A lower bound worked in full for SrS, (4e, 4o)

The bond length is set to 2.45 Å. H is the Coulomb Hamiltonian of 4 electrons in the 4 natural orbitals of a ¹A₁ CASSCF/def2-SVP (core potential on Sr) solution, with 11 inner orbitals (7 a₁, 2 b₁, 2 b₂) kept full.

Orbitals (C2v labels; outer means beyond the valence shells):
1 (b₁), 2 (b₂): S 3pπ
3 (b₁), 4 (b₂): outer π

With E_pq = Σ_σ a†_pσ a_qσ, and leaving out the constant energy of the nuclei and inner orbitals, H = Σ h_pq E_pq + ½ Σ (pq|rs)(E_pq E_rs − δ_qr E_ps). The integrals below, rounded to whole millihartrees (mEh), define this finite model, whose lower bounds say nothing about the continuum. Those not related to them by permutation symmetry are zero.
h₁₁ = −1294, h₂₂ = −1294, h₃₃ = −813, h₄₄ = −813, h₁₃ = −244, h₂₄ = −244
(11|11) = 382, (22|22) = 382, (33|33) = 292, (44|44) = 292, (11|22) = 344, (11|33) = 311, (11|44) = 288, (22|33) = 288, (22|44) = 311, (33|44) = 268
(12|12) = 19, (13|13) = 74, (14|14) = 8, (23|23) = 8, (24|24) = 74, (34|34) = 12
(11|13) = 90, (11|24) = 77, (12|14) = 6, (12|23) = 6, (12|34) = 12, (13|22) = 77, (13|24) = 59, (13|33) = 52, (13|44) = 46, (14|23) = 8, (14|34) = 3, (22|24) = 90, (23|34) = 3, (24|33) = 46, (24|44) = 52

Enclose its lowest singlet energy E by a trial state and a certificate short enough to check.

Energy bounds are rounded outwards (lower ones down, upper ones up), and floors on eigenvalues and the certificate's constant are rounded down. Gaps come from the printed energies.

The determinant Φ with occupations |2200⟩ has E₀ = 2h₁₁ + 2h₂₂ + (11|11) + (22|22) + 4(11|22) − 2(12|12) = −3074. These orthogonal functions have its spin:
E₃₁E₄₂Φ, with squared norm 4 and coupling to Φ 4(13|24) − 2(14|23) = 220
E₃₁²Φ/2, with coupling to Φ (13|13) = 74, lies −2h₁₁ + 2h₃₃ − (11|11) + (33|33) − 4(11|22) + 4(22|33) + 2(12|12) − 2(23|23) = 670 above it
E₄₂²Φ/2, with coupling to Φ (24|24) = 74
E₃₁²E₄₂²Φ/4, with coupling to Φ 0
On Φ and these, H − E₀ has the lower triangle [0; 220, 3178; 74, 212, 670; 74, 212, 0, 670; 0, 220, 74, 74, 1454]. The coefficients 1, −0.06, −0.09, −0.09, 0.02 give E ≤ −3074 − 26.6452/1.031 ≤ −3099.84. Full CI, which is numerically exact, gives E ≤ −3101.018, so the correlation energy E₀ − E is 27.018 mEh.

On 4 electrons, H is a sum over pairs of K = (h + h′)/3 + v, where h and h′ act on the pair's two electrons and v is their repulsion. A singlet has on average 3 singlet and 3 triplet pairs. Each costs at least K's lowest eigenvalue for its spin (the D condition). The normalized pair 11 has 2×(−1294)/3 + 382 = −480.7, and 12 has (−1294 − 1294)/3 + 344 ± 19. Here are K's blocks, as rounded lower triangles, each with a floor on its eigenvalues that was proved by exact elimination.
Singlet 11, 13, 22, 24, 33, 44: [−480.7; 12.3, −317.3; 19.0, 8.5, −480.7; 8.5, 20.0, 12.3, −317.3; 74.0, −41.5, 8.0, 4.2, −250.0; 8.0, 4.2, 74.0, −41.5, 12.0, −250.0] ≥ −518.2
Singlet 12, 14, 23, 34: [−499.7; 1.7, −406.3; 1.7, 71.0, −406.3; 67.0, −32.3, −32.3, −262.0] ≥ −518.4
Triplet 12, 14, 23, 34: [−537.7; −10.3, −422.3; 10.3, −47.0, −422.3; 51.0, −38.3, 38.3, −286.0] ≥ −547.8
Triplet 13, 24: [−465.3; 4.0, −465.3] ≥ −469.4
So E ≥ −3×518.4 − 3×547.8 = −3198.6, a gap of 361% of the correlation energy.

Holes give the Q condition. The full shell has the Fock elements F₁₁ = −1294 + 382 + 2×344 − 19 + 2×311 − 74 + 2×288 − 8 = 873, F₂₂ = −1294 + 382 + 2×344 − 19 + 2×288 − 8 + 2×311 − 74 = 873, F₃₃ = −813 + 292 + 2×311 − 74 + 2×288 − 8 + 2×268 − 12 = 1119, F₄₄ = −813 + 292 + 2×288 − 8 + 2×311 − 74 + 2×268 − 12 = 1119, F₁₃ = 135 and F₂₄ = 135, and the energy tr(h + F) = −230. Its 4 holes have −F for h and the same repulsion, and form 3 singlet and 3 triplet pairs.
Singlet 11, 13, 22, 24, 33, 44: [−200.0; 63.6, −279.0; 19.0, 8.5, −200.0; 8.5, 20.0, 63.6, −279.0; 74.0, 9.9, 8.0, 4.2, −454.0; 8.0, 4.2, 74.0, 9.9, 12.0, −454.0] ≥ −482.9
Singlet 12, 14, 23, 34: [−219.0; 38.0, −368.0; 38.0, 71.0, −368.0; 67.0, 4.0, 4.0, −466.0] ≥ −483.4
Triplet 12, 14, 23, 34: [−257.0; 26.0, −384.0; −26.0, −47.0, −384.0; 51.0, −2.0, 2.0, −490.0] ≥ −501.4
Triplet 13, 24: [−427.0; 4.0, −427.0] ≥ −431.0
So E ≥ −230 − 3×483.4 − 3×501.4 = −3184.4, a gap of 309%.

Subtracting squares first does better. Let γ_pq = ⟨E_pq⟩ and Γ_pq,rs = Σ_στ ⟨a†_pσ a†_qτ a_sτ a_rσ⟩ = Γ_qp,sr = Γ_rs,pq in a real state, so that ⟨H⟩ = Σ h_pq γ_pq + ½ Σ (pr|qs) Γ_pq,rs. ‖B‖² is ⟨B†B⟩ summed over any spin components, and P†_pq = a†_p↑a†_q↓ + a†_q↑a†_p↓ (one term if p = q).
s₁ = ‖E₂₄ + 0.99E₁₃ + 0.24E₃₁ + 0.24E₄₂‖² = 0.0576γ₁₁ + 0.0576γ₂₂ + 0.9801γ₃₃ + γ₄₄ + 1.0377Γ₁₃,₃₁ + 1.0576Γ₂₄,₄₂ + 0.4752Γ₁₁,₃₃ + 0.9552Γ₁₂,₃₄ + 2.0952Γ₁₄,₃₂ + 0.48Γ₂₂,₄₄
s₂ = ‖P†₁₁ + 0.24P†₂₂ + 0.13P†₃₃ + 0.05P†₄₄‖² = 1.077 − γ₁₁ − 0.0576γ₂₂ − 0.0169γ₃₃ − 0.0025γ₄₄ + 0.5Γ₁₁,₁₁ + 0.0288Γ₂₂,₂₂ + 0.00845Γ₃₃,₃₃ + 0.00125Γ₄₄,₄₄ + 0.24Γ₁₁,₂₂ + 0.13Γ₁₁,₃₃ + 0.05Γ₁₁,₄₄ + 0.0312Γ₂₂,₃₃ + 0.012Γ₂₂,₄₄ + 0.0065Γ₃₃,₄₄
s₃ = ‖E₁₂ + 0.84E₃₄ + 0.75E₂₃‖² = γ₂₂ + 0.5625γ₃₃ + 0.7056γ₄₄ + Γ₁₂,₂₁ + 0.5625Γ₂₃,₃₂ + 0.7056Γ₃₄,₄₃ + 1.5Γ₁₃,₂₂ + 1.68Γ₁₄,₂₃ + 1.26Γ₂₄,₃₃
s₄ = ‖E₂₃ + 0.92E₁₄ + 0.73E₄₃ + 0.42E₂₁‖² = 0.1764γ₁₁ + 1.5329γ₃₃ + 0.8464γ₄₄ + 0.84γ₁₃ + 0.1764Γ₁₂,₂₁ + 0.8464Γ₁₄,₄₁ + Γ₂₃,₃₂ + 0.5329Γ₃₄,₄₃ + 0.7728Γ₁₁,₂₄ + 0.84Γ₁₂,₂₃ + 1.84Γ₁₃,₄₂ + 1.3432Γ₁₃,₄₄ + 0.6132Γ₁₄,₂₃ + 1.46Γ₂₃,₃₄
s₅ = ‖P†₂₂ + 0.34P†₂₄ + 0.09P†₄₄‖² = 1.2393 − 1.1156γ₂₂ − 0.1237γ₄₄ − 0.7412γ₂₄ + 0.5Γ₂₂,₂₂ + 0.1156Γ₂₄,₂₄ + 0.1156Γ₂₄,₄₂ + 0.00405Γ₄₄,₄₄ + 0.68Γ₂₂,₂₄ + 0.09Γ₂₂,₄₄ + 0.0612Γ₂₄,₄₄
s₆ = ‖P†₁₂ + 0.29P†₁₄ + 0.11P†₃₄‖² = 2.1924 − 1.0841γ₁₁ − γ₂₂ − 0.0121γ₃₃ − 0.0962γ₄₄ − 0.0638γ₁₃ − 0.58γ₂₄ + Γ₁₂,₁₂ + Γ₁₂,₂₁ + 0.0841Γ₁₄,₁₄ + 0.0841Γ₁₄,₄₁ + 0.0121Γ₃₄,₃₄ + 0.0121Γ₃₄,₄₃ + 0.58Γ₁₂,₁₄ + 0.22Γ₁₂,₃₄ + 0.58Γ₁₂,₄₁ + 0.22Γ₁₂,₄₃ + 0.0638Γ₁₄,₃₄ + 0.0638Γ₁₄,₄₃
s₇ = ‖P†₁₁ + 0.79P†₁₃‖² = 2.2482 − 1.6241γ₁₁ − 0.6241γ₃₃ − 1.58γ₁₃ + 0.5Γ₁₁,₁₁ + 0.6241Γ₁₃,₁₃ + 0.6241Γ₁₃,₃₁ + 1.58Γ₁₁,₁₃
s₈ = ‖E₁₃ − 0.99E₂₄‖² = γ₃₃ + 0.9801γ₄₄ + Γ₁₃,₃₁ + 0.9801Γ₂₄,₄₂ − 1.98Γ₁₄,₃₂
s₉ = ‖E₁₄ − 0.6E₄₃ − 0.44E₂₁ − 0.29E₂₃‖² = 0.1936γ₁₁ + 0.4441γ₃₃ + γ₄₄ + 0.2552γ₁₃ + 0.1936Γ₁₂,₂₁ + Γ₁₄,₄₁ + 0.0841Γ₂₃,₃₂ + 0.36Γ₃₄,₄₃ − 0.88Γ₁₁,₂₄ + 0.2552Γ₁₂,₂₃ − 0.58Γ₁₃,₄₂ − 1.2Γ₁₃,₄₄ + 0.528Γ₁₄,₂₃ + 0.348Γ₂₃,₃₄

In ⟨H⟩ − 104s₁ − 75s₂ − 10s₃ − 19s₄ − 62.3s₅ − 23.6s₆ − 16.5s₇ − 22.9s₈ − s₉, these coefficients change:
constant: −1.077×75 − 1.2393×62.3 − 2.1924×23.6 − 2.2482×16.5 ≥ −246.82
γ₁₁: −1294 − 0.0576×104 + 75 − 0.1764×19 + 1.0841×23.6 + 1.6241×16.5 − 0.1936×1 ≈ −1176.15
γ₂₂: −1294 − 0.0576×104 + 0.0576×75 − 10 + 1.1156×62.3 + 23.6 ≈ −1212.57
γ₃₃: −813 − 0.9801×104 + 0.0169×75 − 0.5625×10 − 1.5329×19 + 0.0121×23.6 + 0.6241×16.5 − 22.9 − 0.4441×1 ≈ −961.17
γ₄₄: −813 − 104 + 0.0025×75 − 0.7056×10 − 0.8464×19 + 0.1237×62.3 + 0.0962×23.6 − 0.9801×22.9 − 1 ≈ −953.42
γ₁₃: −488 − 0.84×19 + 0.0638×23.6 + 1.58×16.5 − 0.2552×1 ≈ −476.64
γ₂₄: −488 + 0.7412×62.3 + 0.58×23.6 ≈ −428.14
Γ₁₁,₁₁: 191 − 0.5×75 − 0.5×16.5 = 145.25
Γ₁₂,₁₂: 344 − 23.6 = 320.4
Γ₁₂,₂₁: 19 − 10 − 0.1764×19 − 23.6 − 0.1936×1 ≈ −18.15
Γ₁₃,₁₃: 311 − 0.6241×16.5 ≈ 300.7
Γ₁₃,₃₁: 74 − 1.0377×104 − 0.6241×16.5 − 22.9 ≈ −67.12
Γ₁₄,₁₄: 288 − 0.0841×23.6 ≈ 286.02
Γ₁₄,₄₁: 8 − 0.8464×19 − 0.0841×23.6 − 1 ≈ −11.07
Γ₂₂,₂₂: 191 − 0.0288×75 − 0.5×62.3 = 157.69
Γ₂₃,₃₂: 8 − 0.5625×10 − 19 − 0.0841×1 ≈ −16.71
Γ₂₄,₂₄: 311 − 0.1156×62.3 ≈ 303.8
Γ₂₄,₄₂: 74 − 1.0576×104 − 0.1156×62.3 − 0.9801×22.9 ≈ −65.64
Γ₃₃,₃₃: 146 − 0.00845×75 ≈ 145.37
Γ₃₄,₃₄: 268 − 0.0121×23.6 ≈ 267.71
Γ₃₄,₄₃: 12 − 0.7056×10 − 0.5329×19 − 0.0121×23.6 − 0.36×1 ≈ −5.83
Γ₄₄,₄₄: 146 − 0.00125×75 − 0.00405×62.3 ≈ 145.65
Γ₁₁,₁₃: 180 − 1.58×16.5 = 153.93
Γ₁₁,₂₂: 19 − 0.24×75 = 1
Γ₁₁,₂₄: 12 − 0.7728×19 + 0.88×1 ≈ −1.8
Γ₁₁,₃₃: 74 − 0.4752×104 − 0.13×75 ≈ 14.83
Γ₁₁,₄₄: 8 − 0.05×75 = 4.25
Γ₁₂,₁₄: 154 − 0.58×23.6 ≈ 140.31
Γ₁₂,₂₃: 12 − 0.84×19 − 0.2552×1 ≈ −4.22
Γ₁₂,₃₄: 118 − 0.9552×104 − 0.22×23.6 ≈ 13.47
Γ₁₂,₄₁: 12 − 0.58×23.6 ≈ −1.69
Γ₁₂,₄₃: 16 − 0.22×23.6 ≈ 10.81
Γ₁₃,₂₂: 12 − 1.5×10 = −3
Γ₁₃,₄₂: 16 − 1.84×19 + 0.58×1 = −18.38
Γ₁₃,₄₄: 6 − 1.3432×19 + 1.2×1 ≈ −18.32
Γ₁₄,₂₃: 24 − 1.68×10 − 0.6132×19 − 0.528×1 ≈ −4.98
Γ₁₄,₃₂: 118 − 2.0952×104 + 1.98×22.9 ≈ −54.56
Γ₁₄,₃₄: 92 − 0.0638×23.6 ≈ 90.49
Γ₁₄,₄₃: 6 − 0.0638×23.6 ≈ 4.49
Γ₂₂,₂₄: 180 − 0.68×62.3 ≈ 137.64
Γ₂₂,₃₃: 8 − 0.0312×75 = 5.66
Γ₂₂,₄₄: 74 − 0.48×104 − 0.012×75 − 0.09×62.3 ≈ 17.57
Γ₂₃,₃₄: 6 − 1.46×19 − 0.348×1 ≈ −22.09
Γ₂₄,₃₃: 6 − 1.26×10 = −6.6
Γ₂₄,₄₄: 104 − 0.0612×62.3 ≈ 100.19
Γ₃₃,₄₄: 12 − 0.0065×75 ≈ 11.51
Sharing each, unrounded, among its equal moments gives new integrals, and a new K.
Singlet 11, 13, 22, 24, 33, 44: [−493.60; −3.50, −478.86; 1.00, −2.12, −493.00; −1.28, 2.81, −3.59, −483.83; 14.83, −38.81, 5.66, −4.67, −350.05; 4.25, −12.95, 17.57, −30.07, 11.51, −344.30] ≥ −495.27
Singlet 12, 14, 23, 34: [−493.99; −2.04, −434.91; −4.55, −29.77, −453.29; 12.14, −31.95, −36.40, −376.31] ≥ −495.28
Triplet 12, 14, 23, 34: [−457.70; −0.36, −412.78; 0.33, 24.79, −419.87; 1.33, −36.44, 14.31, −364.66] ≥ −457.73
Triplet 13, 24: [−344.62; 21.19, −352.56] ≥ −370.15
So E ≥ −246.82 − 3×495.28 − 3×457.73 = −3105.85, a gap of 18%, and with the short trial state −3105.85 ≤ E ≤ −3099.84.

What each square buys, with the weights optimized afresh each time:
square | E ≥ with those up to it | E ≥ with all but it
s₁ | −3159.4 | −3169.7
s₂ | −3156.4 | −3146.1
s₃ | −3137.1 | −3110.8
s₄ | −3134.3 | −3111.3
s₅ | −3130.8 | −3126.5
s₆ | −3111.3 | −3130.3
s₇ | −3107.0 | −3111.3
s₈ | −3105.6 | −3107.0
s₉ | −3105.6 | −3105.6

A semidefinite program over all squares of aa, a†a† and a†a (DQG) certifies −3101.524 (a gap of 1.9%, in 0.02 s). Adding T1 and T2′, the sums of two squares of cubic operators whose three-electron terms cancel, gives −3101.131 (a gap of 0.42%, in 0.05 s).